Boundary terms in a cluster bound for the Hubbard model on a chain with four-rings and four sites per cell at n = 1

Spin-½ electrons move on an infinite one-dimensional lattice with sites A, B, C and D in each cell. Each cell's bonds, with the far end's cell offset in brackets, are of four types:
  α: A–C
  β: A–D, B–C
  γ: B–D
  δ: B–B(1), D–D(1)
Coordination numbers are 2 for A and C, and 4 for B and D.

  H = −Σ_bonds t T_ij + Σ_sites (U/2) q_i²,

with T_ij = Σ_σ (c†_iσ c_jσ + h.c.) and q_i = n_i − 1. Here t = 1 and U = 2. There is n = 1 electron per site, and e is the ground-state energy per site.

Take the cluster A0 B0 C0 D0 B1, with sites numbered 1 to 5 in that order. Sites are named by position, so B1 is site B of cell 1. Which equalities between the means of equivalent operators raise its lower bound on e most, starting from equal weights?

Bounds are rounded outwards (lower ones down, upper ones up). Gaps and percentages come from the printed numbers.

Averaging a ground state over the lattice's symmetries keeps its energy and gives equivalent terms equal means. The equivalent sites are A ~ C and B ~ D. So if a cluster operator h has the same total coefficient, for each type of term, as one cell of H, then 4e = ⟨h⟩, which is at least the lowest level λ of h over all sectors of particle number and Sᶻ. Particle–hole symmetry makes a chemical potential unnecessary. A cluster's means refer to the lowest state of h, or to a mixture if there are several. The cluster has the bonds α 13, β 14 23, γ 24, δ 25. Equal weights give
  h = −(T_13 + T_14 + T_23 + T_24) − 2 T_25 + (q_1² + q_3²) + (2/3)(q_2² + q_4² + q_5²),
and e ≥ −1.4556. The largest sector has 100 states. Some of the means that should agree are (uncertified)
  q_1² 0.356, q_3² 0.236;
  q_2² 0.435, q_4² 0.278, q_5² 0.419;
  T_14 1.301, T_23 0.512.

Upper bounds come from trial states. Uncorrelated sites, filled at random so as to minimize just the on-site terms, have energy 0. A Hartree–Fock state in a doubled cell (local spins up to 0.23, hardly any net spin) gives e ≤ −0.9418. Matrix-product states of bond dimension 16, 40 and 100 give e ≤ −0.8715, −0.9495 and −0.9796. A gap is the distance from a lower bound to −0.9796, relative to the energy 0.9796 gained over the uncorrelated sites.

If operators F and G are equivalent in the lattice, a multiple of F − G may be added to h, and the best one forces ⟨F⟩ = ⟨G⟩. We write S_i for the spin at i, P_ij = c†_i↑ c†_i↓ c_j↓ c_j↑ + h.c., X_ij = Σ_σ (c†_iσ c_jσ + h.c.)(n_i,−σ − ½) and Y_ij = Σ_σ (c†_iσ c_jσ + h.c.)(n_i,−σ − n_j,−σ)². For the five types of operator whose means disagree most, among simple ones on up to three orbitals, imposing just the most violated relation gives
  T_14 − T_23, with mean 0.789: e ≥ −1.4169;
  Y_14 − Y_23, with mean 0.782: e ≥ −1.4114;
  q_2² T_14 − q_4² T_23, with mean 0.463: e ≥ −1.3830;
  q_2² T_13 − q_4² T_13, with mean 0.285: e ≥ −1.4305;
  S_2·S_3 − S_1·S_4, with mean 0.238: e ≥ −1.4244.
Each step below makes such trials and keeps the best, reoptimizing all coefficients. An arrow is a translation, and ~ another symmetry.
step | F | G | their sites | ⟨F⟩, ⟨G⟩ before | both after | lower bound | its rise as a share of the starting gap
1 | q_2² T_14 | q_4² T_23 | B0 A0 D0 ~ D0 B0 C0 | 0.558, 0.095 | 0.339 | −1.3830 | 15%
2 | Y_14 | Y_23 | A0 D0 ~ B0 C0 | 0.650, 0.403 | 0.438 | −1.3764 | 1.4%
3 | q_2² T_13 | q_4² T_13 | B0 A0 C0 ~ D0 A0 C0 | 0.605, 0.450 | 0.581 | −1.3731 | 0.7%
4 | T_14 | T_23 | A0 D0 ~ B0 C0 | 0.795, 0.706 | 0.733 | −1.3701 | 0.6%
5 | q_2² | q_5² | B0 → B1 | 0.416, 0.385 | 0.408 | −1.3680 | 0.4%
6 | S_3·S_4 | S_1·S_2 | C0 D0 ~ A0 B0 | 0.042, 0.016 | 0.020 | −1.3666 | 0.3%
7 | X_45 | X_54 | D0 B1 ~ B1 D0 | 0.038, −0.020 | −0.005 | −1.3653 | 0.3%
8 | P_12 | P_34 | A0 B0 ~ C0 D0 | −0.004, −0.017 | −0.007 | −1.3650 | 0.1%
9 | X_43 | X_21 | D0 C0 ~ B0 A0 | 0.026, 0.012 | 0.013 | −1.3648 | 0.04%

Steps 1, 2, 3, 6, 7, 8 and 9 bring in operators that h did not contain. Rounded to three decimals, the final certificate adds to h
  0.125(q_2² T_14 − q_4² T_23) + 0.034(Y_14 − Y_23) + 0.189(q_2² T_13 − q_4² T_13) + 0.338(T_14 − T_23) + 0.845(q_2² − q_5²) + 0.367(S_3·S_4 − S_1·S_2) + 0.207(X_45 − X_54) + 0.181(P_12 − P_34) + 0.08(X_43 − X_21).
With 0, 1, 2, … electrons the lowest levels are about 4.00, 0.20, −3.02, −4.48, −5.459, −5.459, −5.459, −4.48, −3.02, 0.20, 4.00. The proved minimum gives e ≥ −5.4594/4 ≥ −1.3649. A separate certificate, not shown, has less rounded coefficients, and its own minimum over all particle numbers gives −1.3648.

Optimizing the weights of H's terms imposes 4 relations and gives −1.3698. Whole families, with S_ij = ½ c†_i σ c_j + h.c. (σ being the Pauli matrices) and R_kij = c†_k↑ c†_k↓ (c_i↓ c_j↑ + c_j↓ c_i↑) + h.c., add to that:
family | more relations | lower bound | share of that gap closed
+ X_ij | 3 | −1.3645 | 1.4%
+ q_k² S_i·S_j | 6 | −1.3668 | 0.8%
+ S_i·S_j | 2 | −1.3669 | 0.7%
+ q_k² T_ij | 4 | −1.3669 | 0.7%
+ P_ij | 2 | −1.3682 | 0.4%
+ R_kij | 2 | −1.3684 | 0.4%
+ q_i q_j | 2 | −1.3687 | 0.3%
+ q_k T_ij | 2 | −1.3691 | 0.2%
+ Y_ij | 1 | −1.3692 | 0.2%
+ S_k·S_ij | 2 | −1.3693 | 0.1%
+ q_i² q_j² | 2 | −1.3696 | 0.1%
+ the families on up to two orbitals together | 12 | −1.3643 | 1.4%
+ the families on up to three orbitals together | 28 | −1.3642 | 1.4%
The first eight families' largest mismatches at the optimized weights are X_43 0.101 against X_21 0.021; q_2² S_3·S_4 0.019 against q_4² S_1·S_2 −0.001; S_3·S_4 0.056 against S_1·S_2 0.017; q_1² T_23 0.233 against q_3² T_14 0.204; P_12 −0.006 against P_34 −0.032; R_412 0.120 against R_234 0.100; q_1 q_2 −0.006 against q_3 q_4 −0.032; q_2 T_34 −0.100 against q_4 T_12 −0.120.
The last row took 0.2 s from a warm start, and the nine chosen relations reach 99.3% of its gain over their starting point.

The gap 0.3846 of the best bound splits among the terms of H by the difference of their uncertified means:
term | coefficient per site | mean in the bound | in the best trial state | part of the gap
q_i² on A and C | 0.5 | 0.3383 | 0.3187 | −0.010
q_i² on B and D | 0.5 | 0.4150 | 0.3738 | −0.021
T_ij on α bonds | −0.25 | 1.4744 | 1.3468 | 0.032
T_ij on β bonds | −0.5 | 0.7208 | 0.8117 | −0.045
T_ij on γ bonds | −0.25 | 0.5940 | 0.5028 | 0.023
T_ij on δ bonds | −0.5 | 1.7266 | 0.9154 | 0.406

Result: −1.3642 ≤ e ≤ −0.9796, a gap of 39%. The lower bound comes from adding the families on up to three orbitals together, by a separate certificate that is not shown. The best mean-field energy found, −0.9418, is too high by 0.0378 to 0.4224.